Bazley against Temple for masses 3, 1 and 200 and charges −1, −1 and 10

In the 3D continuum (ħ = 1), three particles with masses 3, 1 and 200 and charges −1, −1 and 10 have
H = p₁²/6 + p₂²/2 + p₃²/400 + 1/r₁₂ − 10/r₁₃ − 10/r₂₃.
E is the bottom of the spectrum at zero total momentum.

Final and intermediate bounds are rounded outwards (lower ones down, upper ones up), with the masses around a fixed centre rounded up. Gaps come from the printed bounds.

1. Bazley's projection. Since p₃² = (p₁ + p₂)² = 2p₁²/3 − 2p₂² + 3((1/3)p₁ + p₂)², the kinetic energy is at least that of masses 2.98 and 1.02 around a fixed centre. Without 1/r₁₂ the ground state is exp(−29.8r₁₃ − 10.2r₂₃), at −149 − 51 = −200, and the next level is 153/4 higher. That alone gives E ≥ −200. The bare ground state has ⟨r₁₂⟩ = 3/59.6 + 3/20.4 − (3·29.8² + 7·29.8·10.2 + 3·10.2²)/(2·40³) ≤ 0.1576, so by Cauchy–Schwarz 1/r₁₂ is at least 1/0.1576 times its projector. That lifts this one state and leaves the next level where it is.
E ≥ −200 + min(1/0.1576, 153/4) = −38150/197 ≥ −193.655. It also shows that H's second level is at least −161.75.

2. Unscreened exponents. For ψ = exp(−29.6r₁₃ − 9.95r₂₃),
Hψ/ψ = −19004719/96000 + 11/(750r₁₃) − 0.00025/r₂₃ + 1/r₁₂ − 1.4726·cos θ, with θ the angle at 3.
1/r₁₃ has mean and standard deviation 29.6, and 1/r₂₃ has 9.95; cos θ has mean 0 and variance 1/3. These are independent. Particle 2's cloud has the potential 1/r − (9.95 + 1/r)e^(−19.9r), and ⟨1/r₁₂²⟩ = ∫k dk/((1 + k²/3504.64)(1 + k²/396.01))².
⟨1/r₁₂⟩ = 29.6·9.95·(29.6² + 3·29.6·9.95 + 9.95²)/39.55³ ≈ 8.84891
⟨1/r₁₂²⟩ = 2·294.52²·975.1625/777.1575² − 8·294.52⁴·ln(29.6/9.95)/777.1575³ ≈ 140.296, so Var(1/r₁₂) ≈ 61.993
⟨1/(r₁₂r₁₃)⟩ = 29.6²·9.95·49.5/39.55² ≈ 275.879, so their covariance is about 13.951
⟨1/(r₁₂r₂₃)⟩ = 9.95²·29.6·69.15/39.55² ≈ 129.550, so their covariance is about 41.503
⟨cos θ/r₁₂⟩ = 294.52²/39.55³ ≈ 1.4021
H's mean is −19004719/96000 + (11/750)·29.6 − 0.00025·9.95 + 8.84891, between −188.686 and −188.685, so E ≤ −188.685. Its variance, about ((11/750)·29.6)² + (0.00025·9.95)² + 1.4726²/3 + 61.993 + (11/375)·13.951 − 0.0005·41.503 − 2.9452·1.4021, is at most 59.17.
Temple's inequality, mean − variance/(second level − mean), gives E ≥ −188.686 − 59.17/(188.685 − 161.75) ≥ −190.883.

3. Screened exponents. For ψ = exp(−29.4r₁₃ − 9.2r₂₃),
Hψ/ψ = −188.7525 − 0.053/r₁₃ − 0.754/r₂₃ + 1/r₁₂ − 1.3524·cos θ.
1/r₁₃ has mean and standard deviation 29.4, and 1/r₂₃ has 9.2.
⟨1/r₁₂⟩ = 29.4·9.2·(29.4² + 3·29.4·9.2 + 9.2²)/38.6³ ≈ 8.279316
⟨1/r₁₂²⟩ = 2·270.48²·949/779.72² − 8·270.48⁴·ln(29.4/9.2)/779.72³ ≈ 123.4560, so Var(1/r₁₂) ≈ 54.909
⟨1/(r₁₂r₁₃)⟩ = 29.4²·9.2·47.8/38.6² ≈ 255.1149, so their covariance is about 11.703
⟨1/(r₁₂r₂₃)⟩ = 9.2²·29.4·68/38.6² ≈ 113.5683, so their covariance is about 37.399
⟨cos θ/r₁₂⟩ = 270.48²/38.6³ ≈ 1.2721
H's mean is −188.7525 − 0.053·29.4 − 0.754·9.2 + 8.279316, between −188.969 and −188.968, so E ≤ −188.968. Its variance, about (0.053·29.4)² + (0.754·9.2)² + 1.3524²/3 + 54.909 − 0.106·11.703 − 1.508·37.399 − 2.7048·1.2721, is at most 44.99.
Temple's inequality gives E ≥ −188.969 − 44.99/(188.968 − 161.75) ≥ −190.622.

4. Retuned exponents, aimed at Temple's bound. For ψ = exp(−29.5r₁₃ − 9.5r₂₃),
Hψ/ψ = −462163/2400 − 23/(1200r₁₃) − 0.4525/r₂₃ + 1/r₁₂ − 1.40125·cos θ.
1/r₁₃ has mean and standard deviation 29.5, and 1/r₂₃ has 9.5.
⟨1/r₁₂⟩ = 29.5·9.5·(29.5² + 3·29.5·9.5 + 9.5²)/39³ ≈ 8.50993
⟨1/r₁₂²⟩ = 2·280.25²·960.5/780² − 8·280.25⁴·ln(29.5/9.5)/780³ ≈ 130.157, so Var(1/r₁₂) ≈ 57.738
⟨1/(r₁₂r₁₃)⟩ = 29.5²·9.5·48.5/39² ≈ 263.621, so their covariance is about 12.578
⟨1/(r₁₂r₂₃)⟩ = 9.5²·29.5·68.5/39² ≈ 119.903, so their covariance is about 39.059
⟨cos θ/r₁₂⟩ = 280.25²/39³ ≈ 1.3240
H's mean is −462163/2400 − (23/1200)·29.5 − 0.4525·9.5 + 8.50993, between −188.923 and −188.922, so E ≤ −188.922. Its variance, about ((23/1200)·29.5)² + (0.4525·9.5)² + 1.40125²/3 + 57.738 − (23/600)·12.578 − 0.905·39.059 − 2.8025·1.3240, is at most 37.66.
Temple's inequality gives E ≥ −188.923 − 37.66/(188.922 − 161.75) ≥ −190.309.

Result: −190.309 ≤ E ≤ −188.968. Relative to the trial state's total binding, 188.968, the gaps are 5.8% (no repulsion), 2.5% (Bazley), 1.0% (Temple, unscreened exponents), 0.88% (Temple, screened exponents) and 0.71% (Temple, retuned exponents). A large basis gives −188.999 (uncertified), 1.31 above the lower bound and 0.031 below the upper. By Eckart's inequality, the ground state's weight in exp(−29.4r₁₃ − 9.2r₂₃) is at least (188.968 − 161.75)/(190.309 − 161.75) ≥ 0.953.

Second case. Three particles with masses 3, 1 and 200 and charges −1/2, −1 and 10 have
H = p₁²/6 + p₂²/2 + p₃²/400 + 1/(2r₁₂) − 5/r₁₃ − 10/r₂₃.

1. Bazley's projection. Since p₃² = (p₁ + p₂)² = p₁²/2 − p₂² + 2((1/2)p₁ + p₂)², the kinetic energy is at least that of masses 2.98 and 1.01 around a fixed centre. Without 1/(2r₁₂) the ground state is exp(−14.9r₁₃ − 10.1r₂₃), at −149/4 − 101/2 = −351/4, and the next level is 447/16 higher. That alone gives E ≥ −87.75. The bare ground state has ⟨r₁₂⟩ = 3/29.8 + 3/20.2 − (3·14.9² + 7·14.9·10.1 + 3·10.1²)/(2·25³) ≤ 0.1844, so by Cauchy–Schwarz 1/(2r₁₂) is at least (1/2)/0.1844 times its projector.
E ≥ −351/4 + min((1/2)/0.1844, 447/16) ≥ −85.039. It also shows that H's second level is at least −59.813.

2. Unscreened exponents. For ψ = exp(−14.8r₁₃ − 9.95r₂₃),
Hψ/ψ = −41665451/480000 + 11/(1500r₁₃) − 0.00025/r₂₃ + 1/(2r₁₂) − 0.7363·cos θ, with θ the angle at 3.
1/r₁₃ has mean and standard deviation 14.8, and 1/r₂₃ has 9.95; cos θ has mean 0 and variance 1/3. These are independent. Particle 2's cloud has the potential 1/r − (9.95 + 1/r)e^(−19.9r), and ⟨1/r₁₂²⟩ = ∫k dk/((1 + k²/876.16)(1 + k²/396.01))².
⟨1/r₁₂⟩ = 14.8·9.95·(14.8² + 3·14.8·9.95 + 9.95²)/24.75³ ≈ 7.38025
⟨1/r₁₂²⟩ = 2·147.26²·318.0425/120.0375² − 8·147.26⁴·ln(14.8/9.95)/120.0375³ ≈ 93.6744, so Var(1/r₁₂) ≈ 39.206
⟨1/(r₁₂r₁₃)⟩ = 14.8²·9.95·34.7/24.75² ≈ 123.460, so their covariance is about 14.232
⟨1/(r₁₂r₂₃)⟩ = 9.95²·14.8·39.55/24.75² ≈ 94.6028, so their covariance is about 21.169
⟨cos θ/r₁₂⟩ = 147.26²/24.75³ ≈ 1.4304
H's mean is −41665451/480000 + (11/1500)·14.8 − 0.00025·9.95 + (1/2)·7.38025, between −83.007 and −83.006, so E ≤ −83.006. Its variance, about ((11/1500)·14.8)² + (0.00025·9.95)² + 0.7363²/3 + (1/4)·39.206 + (11/1500)·14.232 − 0.00025·21.169 − 0.7363·1.4304, is at most 9.040.
Temple's inequality, mean − variance/(second level − mean), gives E ≥ −83.007 − 9.040/(83.006 − 59.813) ≥ −83.397.

3. Screened exponents. For ψ = exp(−14.5r₁₃ − 9.7r₂₃),
Hψ/ψ = −4970851/60000 − 113/(1200r₁₃) − 0.2515/r₂₃ + 1/(2r₁₂) − 0.70325·cos θ.
1/r₁₃ has mean and standard deviation 14.5, and 1/r₂₃ has 9.7.
⟨1/r₁₂⟩ = 14.5·9.7·(14.5² + 3·14.5·9.7 + 9.7²)/24.2³ ≈ 7.20782
⟨1/r₁₂²⟩ = 2·140.65²·304.34/116.16² − 8·140.65⁴·ln(14.5/9.7)/116.16³ ≈ 89.3649, so Var(1/r₁₂) ≈ 37.412
⟨1/(r₁₂r₁₃)⟩ = 14.5²·9.7·33.9/24.2² ≈ 118.053, so their covariance is about 13.540
⟨1/(r₁₂r₂₃)⟩ = 9.7²·14.5·38.7/24.2² ≈ 90.1554, so their covariance is about 20.240
⟨cos θ/r₁₂⟩ = 140.65²/24.2³ ≈ 1.3958
H's mean is −4970851/60000 − (113/1200)·14.5 − 0.2515·9.7 + (1/2)·7.20782, between −83.049 and −83.048, so E ≤ −83.048. Its variance, about ((113/1200)·14.5)² + (0.2515·9.7)² + 0.70325²/3 + (1/4)·37.412 − (113/1200)·13.540 − 0.2515·20.240 − 0.70325·1.3958, is at most 9.987.
Temple's inequality gives E ≥ −83.049 − 9.987/(83.048 − 59.813) ≥ −83.479.

4. Retuned exponents, aimed at Temple's bound. For ψ = exp(−14.7r₁₃ − 9.86r₂₃),
Hψ/ψ = −85.408074 − 0.0265/r₁₃ − 0.0907/r₂₃ + 1/(2r₁₂) − 0.72471·cos θ.
1/r₁₃ has mean and standard deviation 14.7, and 1/r₂₃ has 9.86.
⟨1/r₁₂⟩ = 14.7·9.86·(14.7² + 3·14.7·9.86 + 9.86²)/24.56³ ≈ 7.31964
⟨1/r₁₂²⟩ = 2·144.942²·313.3096/118.8704² − 8·144.942⁴·ln(14.7/9.86)/118.8704³ ≈ 92.1499, so Var(1/r₁₂) ≈ 38.573
⟨1/(r₁₂r₁₃)⟩ = 14.7²·9.86·34.42/24.56² ≈ 121.581, so their covariance is about 13.982
⟨1/(r₁₂r₂₃)⟩ = 9.86²·14.7·39.26/24.56² ≈ 93.0175, so their covariance is about 20.846
⟨cos θ/r₁₂⟩ = 144.942²/24.56³ ≈ 1.4181
H's mean is −85.408074 − 0.0265·14.7 − 0.0907·9.86 + (1/2)·7.31964, between −83.033 and −83.032, so E ≤ −83.032. Its variance, about (0.0265·14.7)² + (0.0907·9.86)² + 0.72471²/3 + (1/4)·38.573 − 0.0265·13.982 − 0.0907·20.846 − 0.72471·1.4181, is at most 7.481.
Temple's inequality gives E ≥ −83.033 − 7.481/(83.032 − 59.813) ≥ −83.356.

Result: −83.356 ≤ E ≤ −83.048. Relative to the trial state's total binding, 83.048, the gaps are 5.7% (no repulsion), 2.4% (Bazley), 0.42% (Temple, unscreened exponents), 0.52% (Temple, screened exponents) and 0.37% (Temple, retuned exponents). A large basis gives −83.065 (uncertified). By Eckart's inequality, the ground state's weight in exp(−14.5r₁₃ − 9.7r₂₃) is at least (83.048 − 59.813)/(83.356 − 59.813) ≥ 0.986.